Contact forces on a line: energy bounds for ABCD with masses 6 : 1 : 1 : 1

Particles on a continuous line, at zero total momentum, have H = Σpᵢ²/2mᵢ − Σgᵢⱼ δ(xᵢ − xⱼ), with ħ = 1, masses m_A = 6, m_B = 1, m_C = 1 and m_D = 1, and couplings g_AB = 3, g_AC = 1, g_AD = 2, g_BC = 0, g_BD = 3 and g_CD = 1. Bound the bottom E of the spectrum of ABCD, and test its stability.

Bounds given as decimals are rounded outwards (lower ones down, upper ones up), and decimal values of ε down. Percentages come from the printed numbers.

Pairs. If the kinetic energy is shared out as Σaᵢⱼpᵢⱼ², with pᵢⱼ conjugate to xᵢ − xⱼ, each attractive pair contributes at least −g²/4a. With μ the reduced mass, the naive a = 1/(6μ) drops the pairs' overall motion, and Hall and Post's a = (mᵢ + mⱼ)/(2μΣm) does not. Their optimized version also mixes spectators' momenta into each pᵢⱼ (particles are numbered alphabetically). Percentages are gaps to the best upper bound, relative to its size.
The attractive pairs AB, AC, AD, BD and CD get a = (7/36, 7/36, 7/36, 1/3, 1/3) and E ≥ −81/7 − 9/7 − 36/7 − 27/4 − 3/4 = −51/2 (117%), or a = (49/108, 49/108, 49/108, 2/9, 2/9) and E ≥ −243/49 − 27/49 − 108/49 − 81/8 − 9/8 = −531/28 (61%). With p₁₂ = (p₁ − p₂)/2 + (1/3)p₃ + (11/57)p₄, p₁₃ = (p₁ − p₃)/2 + (119/257)p₂ + (227/514)p₄, p₁₄ = (p₁ − p₄)/2 + (1/4)p₂ + (2/7)p₃, p₂₄ = (p₂ − p₄)/2 + (13/184)p₁ + (1/92)p₃ and p₃₄ = (p₃ − p₄)/2 − (17/54)p₁ − (203/594)p₂, the shares can be a = (0.4539, 0.3270, 0.3378, 0.5832, 0.3397), rounded down, and E ≥ −13.28 (13%).

Orderings. Cut space into the orderings of the particles, and split each contact's g into shares y and y′ for the two orderings that meet there. In one ordering, give the particles numbers u that step up by y from left to right. Completing the squares |∂ᵢΨ + 2mᵢuᵢΨ|², with Σmu shifted to 0, absorbs those shares and leaves the energy ε = −2[Σmu² − (Σmu)²/Σm], so E ≥ min ε. One choice is y = g/2. Another is Barta's, 2mᵢuᵢ = −∂ᵢ ln ψ for ψ = exp(−Σκᵢⱼ|xᵢ − xⱼ|) with κ = μg, and then ε is ψ's local energy. Mirror images are counted together.
Here κ = 18/7 (AB), 6/7 (AC), 12/7 (AD), 0 (BC), 3/2 (BD) and 1/2 (CD).
ordering | ε for y = g/2 | 2mu from ψ | its ε
ABCD | −103/9 | −36/7, 15/14, 5/14, 26/7 | −9.74
ABDC | −295/9 | −36/7, 15/14, 19/7, 19/14 | −7.39
ACBD | −7 | −36/7, 5/14, 15/14, 26/7 | −9.74
ACDB | −103/9 | −36/7, 5/14, 5/7, 57/14 | −10.82
ADBC | −19 | −36/7, −2/7, 57/14, 19/14 | −11.46
ADCB | −67/9 | −36/7, −2/7, 19/14, 57/14 | −11.46
BACD | −7 | −57/14, 0, 5/14, 26/7 | −61/4
BADC | −97/9 | −57/14, 0, 19/7, 19/14 | −361/28
BCAD | −3 | −57/14, −19/14, 12/7, 26/7 | −16.36
BDAC | −13 | −57/14, −5/7, 24/7, 19/14 | −10.45
CABD | −175/9 | −19/14, −24/7, 15/14, 26/7 | −9.38
CBAD | −91/9 | −19/14, −57/14, 12/7, 26/7 | −16.36
Halving is limited by ABDC, where u = (0, 3/2, 3, 7/2) and E ≥ −2[47/2 − 8²/9] = −295/9 (179%). Barta's choice is limited by BCAD, and gives E ≥ −16.36 (39%).

Best shares. Maximizing min ε, with y + y′ ≥ g at each contact, is a convex problem, whose solution is rounded here. The last column compares its multipliers with the orderings' probabilities in the best one-term trial state, each rounded so that they add up to 1.
ordering | y | ε | probability
ABCD | 1.265, −0.548, 1.73 | −11.85 | 0.043 / 0.044
ABDC | 1.13, 1.109, −0.73 | −11.85 | 0.087 / 0.106
ACBD | 0.596, 0.548, 1.358 | −11.85 | 0.035 / 0.037
ACDB | 0.565, 0.358, 1.642 | −11.86 | 0.033 / 0.034
ADBC | 0.585, 1.891, −1.256 | −11.85 | 0.084 / 0.086
ADCB | 0.579, 0.642, 1.256 | −11.86 | 0.031 / 0.032
BACD | 1.735, 0.228, 1.466 | −11.86 | 0.072 / 0.062
BADC | 1.87, 1.312, −0.466 | −11.85 | 0.149 / 0.149
BCAD | 1.091, 0.772, 1.421 | −11.85 | 0.058 / 0.050
BDAC | 1.779, 0.688, 0.435 | −11.86 | 0.122 / 0.126
CABD | 0.404, 1.132, 1.221 | −11.86 | 0.131 / 0.140
CBAD | −1.091, 1.868, 1.415 | −11.86 | 0.155 / 0.134
So E ≥ −11.86, and with six decimals in y, E ≥ −11.852 (0.75%, 0.1 s).

Upper bounds. The state exp(−Σ c × gap between neighbours) is continuous if each rate c depends only on the two groups that the gap separates, and an ordering then has weight Π1/c, as does its mirror image.
Barta's ψ has c = 36/7 (A|BCD), 57/14 (B|ACD), 19/14 (C|ABD), 26/7 (D|ABC), 57/14 (AB|CD), 67/14 (AC|BD) and 38/7 (AD|BC), and the weighted mean of its unrounded ε gives E ≤ −11.62. Rates (5.6, 4, 1.5, 3.6, 4.3, 5.1, 5.3) give −11.707, and a sum of six such terms gives −11.764 (8.1 s).

Result. The same method bounds the fragments, whose energies are the break-up thresholds. For the whole cluster, −11.852 ≤ E ≤ −11.764. The thresholds obey E(ABD) ≥ −10.491, E(ABC) ≥ −4.294, E(CD) + E(AB) ≥ −4.108 and E(ACD) ≥ −2.940, and the rest are no lower than the last, so ABCD is stable by at least 1.2.